Two bosons and an impurity in a one-dimensional trap

Two identical bosons A of mass 1 and an atom B of mass 6 move on a continuous line, each in a harmonic trap with ħ = ω = 1. Pairs repel by gδ(x − x′), with g(AA) = 5 and g(AB) = 1. E is the third level of odd parity of the internal motion, without the centre of mass's ½.

Bounds are rounded outwards (lower ones down, upper ones up). Gaps come from the printed numbers.

In mass-scaled coordinates this is a plane oscillator, where a pair of reduced mass μ makes a δ line of strength γ = g√μ: 5√(1/2) = 3.5355 for AA and 1√(6/7) = 0.92582 for AB. Each ordering fills a wedge of angle φ, with cos²φ = (1/2) × (6/7)/1² = 3/7 (49.107°) for AAB and cos²φ = (6/7) × (6/7)/6² = 1/49 (81.787°) for ABA. Free levels are 2, 4, 4, 6, 6, 6, 8, 8, …, and hard cores on all three pairs give 3 + 180°/49.107° in AAB, so 4 ≤ E ≤ 6.666.

In the free states with (3, 0) and (1, 2) quanta along and across AA, √π V = 3.5355 × [[1, 0], [0, 1/2]] + 2 × 0.92582 × [[99/343, 0.0303], [0.0303, 0.5292]] ≈ [[4.070, 0.056], [0.056, 2.748]], with eigenvalues 2.746 and 4.072, so first order estimates 4 + 4.072/√π = 6.297.

Weinstein weakens each line by letting it act on only n Hermite modes. With G their free resolvent, each negative eigenvalue of 1/γ + G(ε) is a level lifted above ε. Take ε = 4.61 and the mode x exp(−x²/2), which leaves 3.11 for the motion across. On one line G = Γ(−1.305)/2Γ(−0.805) = −0.280086. Between lines whose directions differ by θ, √π G = Σⱼ C(2j, j) 4⁻ʲ cos²ʲ⁻¹θ (cos²θ − 2j sin²θ)/(2j + 2 − ε):
AA and AB, θ = 49.107°: √(3/7) × [−1/2.61 + (5/14)/0.61 − (117/392)/1.39 − (135/784)/3.39 − 0.0892/5.39 + …], so the whole series gives G = −0.032993
AB and the other AB, θ = 180° − 81.787°: −√(1/49) × [−1/2.61 + (95/98)/0.61 − (573/19208)/1.39 − 0.000762/3.39 − 1.82×10⁻⁵/5.39 + …], so G = −0.095455.
On AA and the normalized sum of the AB modes (whose coupling to AA gains √2), 1/γ + G = [[0.282843 − 0.280086, −0.046659], [−0.046659, 1.080123 − 0.280086 − 0.095455]], with eigenvalues −0.00033 and 0.708. Of three free levels under 4.61, two can stay, so E ≥ 4.61. At 4.66, [[0.049, −0.071], [−0.071, 0.760]] lifts zero of three, too few.

Rayleigh–Ritz with polynomials in each wedge's polar coordinates gives upper bounds. Gaps are relative to the shift from 4, about 1.14.
n | trial functions | lower | upper | gap | time
1 | hard cores | 4.61 | 6.67 | 181% | 80 ms
2 | 12 | 5.05 | 6.42 | 120% | 90 ms
4 | 40 | 5.1368 | 5.1395 | 0.24% | 0.11 s
8 | 84 | 5.13913 | 5.13937 | 0.021% | 0.13 s
16 | 180 | 5.139335 | 5.139367 | 0.0028% | 0.25 s
32 | 288 | 5.1393621 | 5.1393669 | 0.00042% | 0.59 s
So 5.1393621 ≤ E ≤ 5.1393669. Eight modes give 4.434 without AA (whose trial ⟨V⟩ is 0.313) and 4.726 without AB (whose trial ⟨V⟩ is 0.335).

The same methods enclose the other low levels of this symmetry.
level | free | bounds (lower at n = 8) | all cores hard
lowest | 2 | [3.238109, 3.238170] | 1 + 180°/49.107° ≈ 4.665 in AAB
second | 4 | [4.799427, 4.799429] | 1 + 360°/81.787° ≈ 5.402 in ABA
fourth | 6 | [6.711600, 6.711603] | 3 + 360°/81.787° ≈ 7.402 in ABA
fifth | 6 | [6.900075, 6.900076] | 1 + 360°/49.107° ≈ 8.331 in AAB
sixth | 6 | [7.06420, 7.06481] | 5 + 180°/49.107° ≈ 8.665 in AAB

Scaling all couplings:
g(AA), g(AB) | lower at n = 16 | upper
0.5, 0.1 | 4.2057667 | 4.2057670
2.5, 0.5 | 4.737037 | 4.737049
10, 2 | 5.606980 | 5.607028
50, 10 | 6.407265 | 6.407281